An organic radical with 6 nuclei, in a field

An electron spin 1/2 has H = 300 Sᶻ + Σ A S·I (model values, MHz) with 1 × ¹⁴N (I = 1, A = 50), 1 × ²H (I = 1, A = 24), 2 × ¹⁹F (I = 1/2, A = −3) and 2 × ¹H (I = 1/2, A = −4). Bound the lowest energy E at M = Sᶻ + Σ Iᶻ = −5/2 and −1/2.

Bounds are rounded outwards (lower ones down, upper ones up), and the pieces' minima and the coefficients in Hψ/ψ are rounded down. Gains and percentages come from the printed bounds.

A star of bonds has no sign problem, so by Perron–Frobenius each group's total spin K is maximal in the lowest state, K = (1, 1, 1, 1). Give each a piece A S·K + βSᶻ − μm, with m = Sᶻ + Kᶻ. These sum to H − μM if Σβ = 300 + 3μ, and then E ≥ μM + the sum of their minima. Their lower Breit–Rabi levels are −A/4 − μm − ½√(A²(K+½)² + 2Aβm + β²), or AK/2 ± β/2 − μm in the stretched states m = ±(K+½). With μ = 0, β = (202, 98, 0, 0) gives E ≥ −131.380 − 63.559 − 1.500 − 2.000 = −198.439 at every M.

Barta's bound is E ≥ min Hψ/ψ for any ψ > 0, with the off-diagonal elements made negative. View a group as 2K qubits with n up, and take ψ = Π zⁿ. To the diagonal energy, flip-flops add −Σ|A|z(2K − n)/2 with the electron up, and −Σ|A|n/(2z) with it down.

M = −5/2. The basis state Sᶻ = −1/2, Kᶻ = (1, −1, −1, −1) gives E ≤ −(300 + 50×1 − 24×1 + 3×1 + 4×1)/2 = −166.5. With μ = −24 the minima are:
  A = 50, β = 258.5, at m = 1/2: −12.5 + 12 − ½√(75² + 12925 + 258.5²) ≥ −146.593
  A = 24, β = 24, at m = −3/2 (stretched): 12 − 12 − 36 ≥ −36.000
  A = −3, β = −26.8, at m = −3/2 (stretched): −1.5 + 13.4 − 36 ≥ −24.100
  A = −4, β = −27.7, at m = −1/2: 1 − 12 − ½√(6² − 110.8 + 27.7²) ≥ −24.158
So E ≥ −146.593 − 36.000 − 24.100 − 24.158 + 60 = −170.851. With z = (5.47, 0.683, 0.0483, 0.0633), Hψ/ψ is at least:
  electron up, Σn = 1: −173.791 + 161.75n₁ + 20.196n₂ − 1.428n₃ − 1.874n₄, least at (0, 0, 0, 1): −175.665
  electron down, Σn = 2: −116.5 − 29.571n₁ − 29.57n₂ − 29.556n₃ − 29.596n₄, least at (0, 0, 0, 2): −175.692
So E ≥ −175.692 by Barta. Diagonalizing 14 states certifies [−170.8151, −170.8150], with ⟨Kᶻ⟩ ≈ (0.96, −0.97, −1.00, −1.00).

M = −1/2. The basis state Sᶻ = −1/2, Kᶻ = (1, 1, −1, −1) gives E ≤ −(300 + 50×1 + 24×1 + 3×1 + 4×1)/2 = −190.5. With μ = −2 the minima are:
  A = 50, β = 204, at m = 1/2: −12.5 + 1 − ½√(75² + 10200 + 204²) ≥ −131.335
  A = 24, β = 97, at m = 1/2: −6 + 1 − ½√(36² + 2328 + 97²) ≥ −62.082
  A = −3, β = −3, at m = −3/2 (stretched): −1.5 + 1.5 − 3 ≥ −3.000
  A = −4, β = −4, at m = −3/2 (stretched): −2 + 2 − 3 ≥ −3.000
So E ≥ −131.335 − 62.082 − 3.000 − 3.000 + 1 = −198.417. With z = (4.3, 4.3, 0.092, 0.32), Hψ/ψ is at least:
  electron up, Σn = 3: −203.256 + 132.5n₁ + 63.6n₂ − 1.362n₃ − 1.36n₄, least at (0, 0, 2, 1): −207.34
  electron down, Σn = 4: −116.5 − 30.814n₁ − 14.791n₂ − 14.805n₃ − 4.25n₄, least at (2, 0, 2, 0): −207.738
So E ≥ −207.738 by Barta. Diagonalizing 35 states certifies [−194.7485, −194.7484], with ⟨Kᶻ⟩ ≈ (0.99, 1.00, −1.00, −1.00).

Each bound's distance from the upper end of E's enclosure, relative to that end's gain below the basis state. The last two bounds optimize a log ψ that is quadratic in the n's:
M | gain | pieces | Barta | quadratic, lower | quadratic, upper
−5/2 | 4.315 | 0.83% | 113% | −170.8151 (<0.01%) | −170.8150 (<0.01%)
−1/2 | 4.2484 | 86% | 306% | −194.7485 (<0.01%) | −194.7484 (<0.01%)